Exactly solvable pieces for the SU(4) Heisenberg model on the frustrated bilayer triangular lattice, J = (1, 3/4, 1/2)

SU(4) spins, each with four colours, sit on the infinite frustrated bilayer triangular lattice. Its 2D cell has two sites (A1, A2), and A1(1,0) is A1 shifted by (1,0) cells. Each cell's 13 bonds form three symmetry classes:
class 1, J₁ = 1: A1–A1(1,0), A1–A1(0,1), A1–A1(1,−1), A2–A2(1,0), A2–A2(0,1), A2–A2(1,−1) (in a layer, making separate nets)
class 2, J₂ = 3/4: A1–A2 (rungs, making dimers)
class 3, J₃ = 1/2: A1–A2(1,0), A1–A2(−1,0), A1–A2(0,1), A1–A2(0,−1), A1–A2(1,−1), A1–A2(−1,1) (diagonals between the layers, making a connected net)
H = Σ J Pᵢⱼ counts each bond once, and Pᵢⱼ swaps two sites' colours. Bound the ground-state energy per site, e.

Decimal bounds are rounded outwards (lower ones down, upper ones up). Gaps and percentages come from the printed numbers.

Let pₖ be the mean of ⟨P⟩ over class k. The classes have 3, 1/2 and 3 bonds per site, so e = 3p₁ + (3/8)p₂ + (3/2)p₃. An operator inequality on a small piece, averaged over its symmetry copies, constrains p₁, p₂ and p₃ in any state. Minimizing e under such constraints gives a lower bound. A piece's sites are numbered as listed. The sum C of all swaps within a set equals Σ (column − row) over the boxes of its Young diagram, which has at most four rows, and subsets' diagrams combine by the Littlewood–Richardson rule. Diagrams are given by row lengths, in the order of the C terms.

Single bonds allow −1 ≤ p₁, p₂, p₃ ≤ 1, so e ≥ −39/8, with the optimum p = (−1, −1, −1).

Stars.
(a) On the seven-arm star {A1, A2, A1(1,0), A1(−1,0), A1(0,1), A1(0,−1), A1(1,−1), A1(−1,1)}, P₁₂+P₁₃+P₁₄+P₁₅+P₁₆+P₁₇+P₁₈ = C(1…8) − C(2…8) has minimum −3, at [3,2,2,1] [3,2,2] (C = −4, −1), [3,3,1,1] [3,3,1] (C = −2, 1), [4,2,1,1] [4,2,1] (C = 0, 3) and others, and next −2. Its bonds 1–3, 1–4, 1–5, 1–6, 1–7, 1–8 (class 1) and 1–2 (class 2) give 6p₁ + p₂ ≥ −3, which the last optimum's −7 violates.
(b) On the twelve-arm star {A1, A1(1,0), A1(−1,0), A1(0,1), A1(0,−1), A2(1,0), A2(−1,0), A2(0,1), A2(0,−1), A1(1,−1), A1(−1,1), A2(1,−1), A2(−1,1)}, P₁₂+P₁₃+P₁₄+P₁₅+P₁₆+P₁₇+P₁₈+P₁₉+P₁,₁₀+P₁,₁₁+P₁,₁₂+P₁,₁₃ = C(1…13) − C(2…13) has minimum −3, at [4³,1] [4³] (C = 3, 6), [5,4,3,1] [5,4,3] (C = 6, 9), [5,5,2,1] [5,5,2] (C = 9, 12) and others, and next −2. Its six class-1 and six class-3 bonds give 6p₁ + 6p₃ ≥ −3, which the last optimum's −12 violates.
(c) On the 13-arm star {A1, A2, A1(1,0), A1(−1,0), A1(0,1), A1(0,−1), A2(1,0), A2(−1,0), A2(0,1), A2(0,−1), A1(1,−1), A1(−1,1), A2(1,−1), A2(−1,1)}, the sum of the 13 swaps = C(1…14) − C(2…14) has minimum −3, at [5,4,4,1] [5,4,4] (C = 7, 10), [5,5,3,1] [5,5,3] (C = 9, 12), [6,4,3,1] [6,4,3] (C = 11, 14) and others, and next −2. Its six class-1, one class-2 and six class-3 bonds give 6p₁ + p₂ + 6p₃ ≥ −3, which the last optimum's −13 violates.
By (a), (b) and (c), e = (1/4)(6p₁ + p₂) + (1/8)(6p₁ + 6p₃) + (1/8)(6p₁ + p₂ + 6p₃) ≥ −3/4 − 3/8 − 3/8 = −3/2, now at p = (−1/2, 0, 0).

Simplices.
(d) On the 6-site simplex {A1, A2, A1(1,0), A1(0,1), A2(1,0), A2(0,1)}, the sum of the 15 swaps = C(1…6) has minimum −5, at [2,2,1,1], and next −3, for example at [2³]. Its six class-1, three class-2 and six class-3 bonds give 6p₁ + 3p₂ + 6p₃ ≥ −5, which the last optimum's −3 satisfies.
They gain nothing, as p = (−1/2, 0, 0) still satisfies all 6 inequalities kept for these pieces. The others aren't listed here.

Complete multipartite pieces.
(e) On the complete bipartite graph of 2 + 3 sites {A1, A1(1,0), A2, A1(0,1), A1(1,−1)}, P₁₃+P₁₄+P₁₅+P₂₃+P₂₄+P₂₅ = C(1…5) − C(3…5) − C(1,2) has minimum −4, at [2,1³] [2,1] [1,1] (C = −5, 0, −1), and next −3, for example at [2,1³] [1³] [2] (C = −5, −3, 1). Its bonds 1–4, 1–5, 2–4, 2–5 (class 1), 1–3 (class 2) and 2–3 (class 3) give 4p₁ + p₂ + p₃ ≥ −4, which the last optimum's −2 satisfies.
They gain nothing, as p = (−1/2, 0, 0) still satisfies all 39 inequalities kept for these pieces. The others aren't listed here.

Pieces with weighted inner bonds gain nothing, as p = (−1/2, 0, 0) still satisfies all 752 inequalities kept for these pieces, which aren't listed here.

Trial states give upper bounds.
A group of n sites, antisymmetrized in n colours, has P = −1 inside. Between groups of n and m sites with s colours in common, ⟨P⟩ = s/(nm).
Colour {A1, A1(−1,0), A1(−1,1)} with 1,2,3, {A2, A2(−1,0), A2(−1,1)} with 2,3,4, {A1(1,0), A1(0,1), A1(1,1)} with 1,2,4 and {A2(1,0), A2(0,1), A2(1,1)} with 1,3,4, and repeat by (2,−2) and (1,2). Then p₁ = (12 × (−1) + 20 × 2/9 + 4 × 1/3)/36 = −14/81, p₂ = 2/9 and p₃ = 2/9, so e ≤ −11/108 < −0.1018.
Colour {A1, A1(−1,0), A1(0,−1), A1(1,−1)} with 1,2,3,4 and {A2, A2(−1,0), A2(0,−1), A2(1,−1)} with 1,2,3,4, and repeat by (2,−2) and (1,1). Then p₁ = (10 × (−1) + 14 × 1/4)/24 = −13/48, p₂ = 1/4 and p₃ = 1/4, so e ≤ −11/32 = −0.34375.
Random colours have e = 39/32, and the second state gains 25/16 on that.

Each row keeps the pieces above it, except in the last column. Gaps run from the exact fractions above to the −11/32 of the second state, relative to that gain.
pieces added | inequalities kept for these pieces (the strongest for each left side) | e ≥ | gap | e ≥ from these and single bonds
single bonds | 6 | −4.8750 | 290% | −4.8750
stars | 13 | −1.5000 | 74% | −1.5000
simplices | 6 | −1.5000 | 74% | −3.1250
complete multipartite pieces | 39 | −1.5000 | 74% | −2.4375
pieces with weighted inner bonds | 752 | −1.5000 | 74% | −2.6250
The last column also rests on:
  12p₁ + 12p₃ ≥ −6, from equal weights on the complete bipartite graph of 2 + 12 sites {A1, A2, A1(1,0), A1(−1,0), A1(0,1), A1(0,−1), A2(1,0), A2(−1,0), A2(0,1), A2(0,−1), A1(1,−1), A1(−1,1), A2(1,−1), A2(−1,1)}
  8p₁ + p₂ + 4p₃ ≥ −7, from weights 2 (4–5, 4–6) and 1 (1–2, 1–3, 1–4, 1–5, 1–6, 2–3, 2–4, 2–5, 2–6) on the 6-site piece {A1, A2, A2(1,0), A1(1,0), A1(0,1), A1(1,−1)}
  for simplices, e = (3/2)p₁ + (3/8)(−p₂) + (1/4)(6p₁ + 3p₂ + 6p₃) ≥ −3/2 − 3/8 − 5/4 = −25/8
  for complete multipartite pieces, e = (3/8)p₁ + (3/8)(4p₁ + p₂ + p₃) + (3/32)(12p₁ + 12p₃) ≥ −3/8 − 3/2 − 9/16 = −39/16
  for pieces with weighted inner bonds, e = (3/8)(8p₁ + p₂ + 4p₃) ≥ −21/8
Of the inequalities kept in all rows together, 803 aren't printed above, as no bound in the table needs them.

So −1.5000 ≤ e ≤ −0.3437. The second state leaves slack 13/8 in (a), 23/8 in (b) and 25/8 in (c). Multiplied by 1/4, 1/8 and 1/8, that is 35%, 31% and 34% of the gap of 37/32. With e ≤ −11/32, single bonds and the lettered inequalities force −0.667 ≤ p₁ ≤ 0.355; −0.771 ≤ p₃ ≤ 0.855.

Varying J₂ alone also uses:
  6p₁ ≥ −3, from equal weights on the six-arm star {A1, A1(1,0), A1(−1,0), A1(0,1), A1(0,−1), A1(1,−1), A1(−1,1)}
The bound is then a broken line:
J₂ | optimal p | e ≥
0 to 1 | (−1/2, 0, 0) | −3/2
1 to 2 | (−1/3, −1, 0) | −1 − (1/2)J₂